Onsager's lower bound for Fm¹¹⁺

The fermium ion Fm¹¹⁺ has 89 electrons and a fixed nucleus, with H = Σᵢ(−½∇ᵢ² − 100/rᵢ) + W (continuum, nonrelativistic, atomic units), where W sums 1/rᵢⱼ over 3916 pairs. Bound its lowest energy E by replacing W with a one-electron potential.

Bounds are rounded outwards (lower ones down, upper ones up). Gaps and percentages come from the printed numbers.

The Hartree–Fock determinant [Xe] 4f¹⁴ 5d¹⁰ 5f⁹ 6s² ⁶H° gives E ≤ −31250. Its repulsion, 11095, is a spherical Hartree energy of 11584 less X = 489 for exchange and self-interaction. Dropping W leaves hydrogenic shells with 2, 8, 18, 32 and 29 electrons, so E ≥ −100²(2/2 + 8/8 + 18/18 + 32/32 + 29/50) = −45800.

Smear each electron into a unit cloud ∝ exp(−|x − xᵢ|²/s²). By Newton's theorem two clouds repel by at most 1/rᵢⱼ, and the 89 clouds minus any screening charge σ have positive Coulomb energy, a square that we drop. If σ is a sum of Gaussians with charges q and radii a,

W ≥ Σᵢu(rᵢ) − D,  u(r) = Σq erf(r/√(a² + s²))/r − 1/(√(2π)s),  D = ΣΣqq′/√(π(a² + a′²)).

The electrons are now independent, so E is at least the sum of the 89 lowest levels of −½∇² − 100/r + u, less D. One Gaussian, with q = 70.7, a = 0.2 and s = 0.052, makes u = 70.7 erf(r/√0.042704)/r − 1/(0.052√(2π)) and D = 70.7²/(0.2√(2π)) ≤ 9970.55. Sturm counts bound the levels from below, per electron: 1s² −4622.54, 2s² −883.82, 2p⁶ −880.42, 3s² −232.14, 3p⁶ −225.97, 3d¹⁰ −212.85, 4s² −74.61, 4p⁶ −69.58, 4d¹⁰ −58.75, 5s² −41.10, 4f¹⁴ −40.53, 5p⁶ −39.02, 5d¹⁰ −34.88, 5f¹¹ −28.57, so E ≥ −22944.85 − 9970.55 ≥ −32916.

Mean radii run from 0.015 to 1.3, so let each electron take, at each r, the allowed s that makes u largest. Each row refits the parameters (the first four rows start from the later ones), and its gap is measured from −31250.

Gaussians in σ | total charge | allowed widths | E ≥ | gap | gap/X | seconds
1 | 70.7 | 0.052 | −32916 | 1666 | 3.41 | 0.5
5 | 88.35 | 0.041 | −32268 | 1018 | 2.08 | 0.7
4 | 88.6 | 0.024, 0.085 | −31912 | 662 | 1.35 | 0.9
5 | 88.5 | 0.019, 0.047, 0.13 | −31821 | 571 | 1.17 | 0.8
1 | 67.8 | all | −32622 | 1372 | 2.81 | 0.4
2 | 81.5 | all | −31846 | 596 | 1.22 | 0.5
3 | 87.6 | all | −31743 | 493 | 1.01 | 1
4 | 88.6 | all | −31726 | 476 | 0.973 | 2
5 | 88.7 | all | −31725 | 475 | 0.971 | 2

Of the first row's gap, more Gaussians alone remove 39%, free widths alone 18%, and both 71%.

With the single width 0.041, (q, a) = (0.75, 0.038), (4.7, 0.051), (15.2, 0.093), (35.4, 0.24), (32.3, 0.68) gives D ≤ 10950.63 and, per electron, the lower bounds 1s² −4531.39, 2s² −823.68, 2p⁶ −812.13, 3s² −220.76, 3p⁶ −210.96, 3d¹⁰ −188.77, 4s² −68.30, 4p⁶ −63.17, 4d¹⁰ −52.51, 4f¹⁴ −36.78, 5s² −26.94, 5p⁶ −24.78, 5d¹⁰ −20.68, 6s² −16.42, 6p⁶ −15.70, 5f³ −15.68, so E ≥ −21316.98 − 10950.63 ≥ −32268.

The last row's (q, a) = (1.5, 0.014), (5.5, 0.039), (13.7, 0.095), (33.2, 0.23), (34.8, 0.64) gives D ≤ 11489.39 (the unrounded sum of self-energies near 64.1, 309, 788, 1912, 755 and cross terms near 225, 241, 244, 92.0, 828, 883, 337, 2062, 831, 1917). At a few radii, with one term for each Gaussian and the smeared electron's self-energy last, adding the terms as rounded:

r | best s | u(r) | screened charge 100 − ru
0.01 | 0.011 | 86 + 150 + 161 + 163 + 61 − 36 = 585 | 94.2
0.03 | 0.016 | 48 + 126 + 155 + 162 + 61 − 25 = 527 | 84.2
0.1 | 0.035 | 15.0 + 54.6 + 114.7 + 151.6 + 60.8 − 11.4 = 385.3 | 61.5
0.3 | 0.082 | 5.0 + 18.3 + 45.6 + 101.6 + 56.7 − 4.9 = 222.3 | 33.3
1 | 0.29 | 1.50 + 5.50 + 13.70 + 33.20 + 33.26 − 1.38 = 85.78 | 14.2
3 | 1.2 | 0.50 + 1.83 + 4.56 + 11.06 + 11.58 − 0.33 = 29.20 | 12.4

Its lowest levels, beside those of the bare nucleus:

subshell | electrons | −100²/2n² | level ≥ | running sum
1s | 2 | −5000 | −4430.38 | −8860.76
2s | 2 | −1250 | −792.91 | −10446.58
2p | 6 | −1250 | −771.62 | −15076.30
3s | 2 | −556 | −212.31 | −15500.92
3p | 6 | −556 | −201.28 | −16708.60
3d | 10 | −556 | −180.11 | −18509.70
4s | 2 | −313 | −61.88 | −18633.46
4p | 6 | −313 | −56.51 | −18972.52
4d | 10 | −313 | −46.29 | −19435.42
4f | 14 | −313 | −31.89 | −19881.88
5s | 2 | −200 | −19.17 | −19920.22
5p | 6 | −200 | −16.91 | −20021.68
5d | 10 | −200 | −12.81 | −20149.78
6s | 2 | −139 | −7.72 | −20165.22
5f | 9 | −200 | −7.72 | −20234.70

So E ≥ −20234.70 − 11489.39 ≥ −31725, and the gap of 475 is 1.5% of the upper bound's size and 4.3% of the repulsion. Deleting each Gaussian in turn, without refitting, costs 67, 414, 1193, 2692 and 885.

Evaluating each step in the determinant splits the gap (uncertified):

source | first row | last row
smearing | 668 | 206
square: clouds about their spherical mean | 381 | 264
square: that mean minus σ | 519 | 2
the rest: orbital relaxation, mesh and rounding | 98 | 3

The hole energy, u minus the potential of σ, stands in for exchange. Per electron:

orbital | ⟨r⟩ | s there | exchange | hole energy | ratio
1s | 0.015 | 0.012 | −35.3 | −53.5 | 1.5
2s | 0.063 | 0.025 | −14.9 | −25.8 | 1.7
2p | 0.053 | 0.023 | −14.8 | −28.6 | 1.9
3s | 0.16 | 0.049 | −7.79 | −14.1 | 1.8
3p | 0.15 | 0.047 | −7.66 | −14.8 | 1.9
3d | 0.13 | 0.042 | −7.53 | −15.7 | 2.1
4s | 0.33 | 0.090 | −4.25 | −7.73 | 1.8
4p | 0.33 | 0.090 | −4.10 | −7.87 | 1.9
4d | 0.32 | 0.088 | −3.84 | −7.94 | 2.1
4f | 0.30 | 0.082 | −3.45 | −7.95 | 2.3
5s | 0.66 | 0.19 | −2.06 | −3.88 | 1.9
5p | 0.68 | 0.19 | −1.90 | −3.78 | 2.0
5d | 0.73 | 0.21 | −1.59 | −3.50 | 2.2
5f | 0.88 | 0.25 | −1.19 | −2.85 | 2.4
6s | 1.3 | 0.42 | −0.566 | −1.64 | 2.9

Summed over the determinant's electrons, hole energies overshoot exchange by 36, 105, 137, 134, 49 and 2.1 in shells n = 1, 2, 3, 4, 5 and 6. The gap is 67 times the 6s orbital's binding energy, 7.10, far too coarse for ionization energies.